Zero-point energy of singlet FSiI with the exact kinetic energy

In singlet FSiI, let ρ₁ and ρ₂ be the vectors from the central Si to F and I, in units of 1.61 and 2.515 Å, and θ the angle between them. Put uᵢ = 1/|ρᵢ|, zᵢ = 1 − uᵢ and d = cos θ + 0.197. With the commonest isotopes and the centre of mass removed, in cm⁻¹,

H = −0.3423∇₁² − 0.021∇₂² − (0.4821∇₁ + 0.3086∇₂)² + V₁ + V₂ + (0.3423u₁² + 0.021u₂²)(57200d² + 19600d³) + W,
V₁ = 308000z₁² − 352000z₁³ + 10000000z₁⁶,
V₂ = 223000z₂² − 274000z₂³ + 9000000z₂⁶,
W = 49000z₁z₂ − 8100z₁u₁d − 4000z₂u₁d.

The potential was fitted to B3LYP/def2-TZVPP gradients near equilibrium, except for the sixth powers, which were added to keep each Vᵢ above most of its quadratic term. The rounded numbers define H. Bound the lowest of its levels E₀ ≤ E₁ ≤ … with zero angular momentum. All claims are about this model, not about experiment.

Bounds, including any figure marked "at least", are rounded outwards (lower ones down, upper ones up), and the coefficients of inequalities in the safe direction. Gaps and percentages come from the printed bounds.

Three steps lead to a solvable operator below H. The term with the sum of gradients is the central Si atom's kinetic energy, which is nonnegative and is dropped. By Sturm's theorem V₁ ≥ 253000z₁² and V₂ ≥ 182000z₂². And completing squares, 49000z₁z₂ ≥ −13200z₁² − 45500z₂², −8100z₁u₁d ≥ −10700z₁² − 4500·0.3423u₁²d² and −4000z₂u₁d ≥ −2600z₂² − 4500·0.3423u₁²d²; the bend on the other bond is lowered by the same 9000d², to match.

At zero angular momentum ψ depends only on the lengths ρᵢ and on c = cos θ, and on ρ₁ρ₂ψ each −∇ᵢ² acts as −∂²/∂ρᵢ² + uᵢ²L², with L² = −∂_c(1 − c²)∂_c. What is left therefore separates, since both bonds see the same angular operator L² + 48200d² + 19600d³. Its lowest levels λ are at least 214.33 and 642.84, as found in Legendre polynomials with the potential among high degrees replaced by its minimum.

Each bond is then a Kratzer problem k(−∂²/∂ρ² + λu²) + Dz², with levels D(1 − g/n²) for g = D/k and n = v + ½ + √(g + λ + ¼), v = 0, 1, …. For Si–F, k = 0.3423 and D = 253000 − 13200 − 10700 = 229100, so g ≈ 669296 and the lowest has n − √g ≈ 0.631134 and an energy of at least 353.07. For Si–I, k = 0.021 and D = 182000 − 45500 − 2600 = 133900, so g ≈ 6376190 and the lowest has n − √g ≈ 0.542489 and an energy of at least 57.51. Adding the two bonds' energies at the same λ, for quanta (v₁, v₂, angular), gives E₀ ≥ 410.58 from (0, 0, 0), E₁ ≥ 516.5 from (0, 1, 0), E₂ ≥ 565.79 from (0, 0, 1) and E₃ ≥ 622.3 from (0, 2, 0) (200 ms).

That bound on E₀ is 273 under the best upper bound below, or 40% of E₀. In the best trial state below (uncertified), the central atom's kinetic energy accounts for 162 of it, the lowered stretching curves for 51 and the cross terms for 38; the other 22 is gained by relaxing the state.

Temple's inequality needs a bound on E₁ above E₀ ≈ 683.8, and 516.5 is below it. Call the separable operator H₀. The levels of H₀ + t(H − H₀) rise with t, so a lower bound at one t holds at all larger t, and for H. If at some t a level's Ritz value is under the known bound on the next, Lehmann's method bounds that level and all lower ones from below. Starting from the separable state (0, 0, 3), with 520 functions (31 s):

t | known | Ritz value of the level beneath, at this t | new bounds
0.02 | E₁₀ ≥ 873.51 | 861.2 | E₉ ≥ 861.2, E₈ ≥ 841.8
0.06 | E₈ ≥ 841.8 | 832.7 | E₇ ≥ 832.7
0.08 | E₇ ≥ 832.7 | 810.5 | E₆ ≥ 810.4
0.14 | E₆ ≥ 810.4 | 799.0 | E₅ ≥ 799
0.18 | E₅ ≥ 799 | 786.3 | E₄ ≥ 786.2
0.24 | E₄ ≥ 786.2 | 777.8 | E₃ ≥ 777.7
0.44 | E₃ ≥ 777.7 | 771.7 | E₂ ≥ 771.6
0.64 | E₂ ≥ 771.6 | 761.2 | E₁ ≥ 761.2

Now take ρ₁^733.1 exp(−732ρ₁) ρ₂^1386 exp(−1385ρ₂) (1 − cos θ)^98(1 + cos θ)^65 times a polynomial in ρ₁, ρ₂ and cos θ. All integrals are rational multiples of its norm (4.1 s). The Ritz energy ε is an upper bound, and with E₁ ≥ 761.2 and the variance σ², Temple's lower bound is ε − σ²/(761.2 − ε), provided that the denominator is positive.

degree | functions | ε | σ² | Temple's bound | gap/E₀
0 | 1 | 702.3 | 12510 | 489.9 | 31%
2 | 10 | 685.3 | 1654 | 663.4 | 3.2%
4 | 35 | 684.0 | 168.7 | 681.7 | 0.34%
6 | 84 | 683.84 | 15.06 | 683.63 | 0.031%
8 | 165 | 683.828 | 1.223 | 683.811 | 0.0025%
10 | 286 | 683.8271 | 0.09414 | 683.8258 | 0.00019%

So 683.8258 ≤ E₀ ≤ 683.8271 for singlet FSiI. The harmonic frequencies of this H are 838.13, 350.47 and 183.49, and half their sum, 686.045, is too high by at least 2.2. The best state has ⟨z₁⟩ = 0.00276, ⟨z₂⟩ = 0.00109 and ⟨d⟩ = −0.00081, uncertified.

Gaps and ratios use the printed bounds unless stated. Intermediate decimals and uncertified values are each rounded from full precision, but the half sum and the gain from relaxing use the printed ones. The final lower bound is the row of degree 10.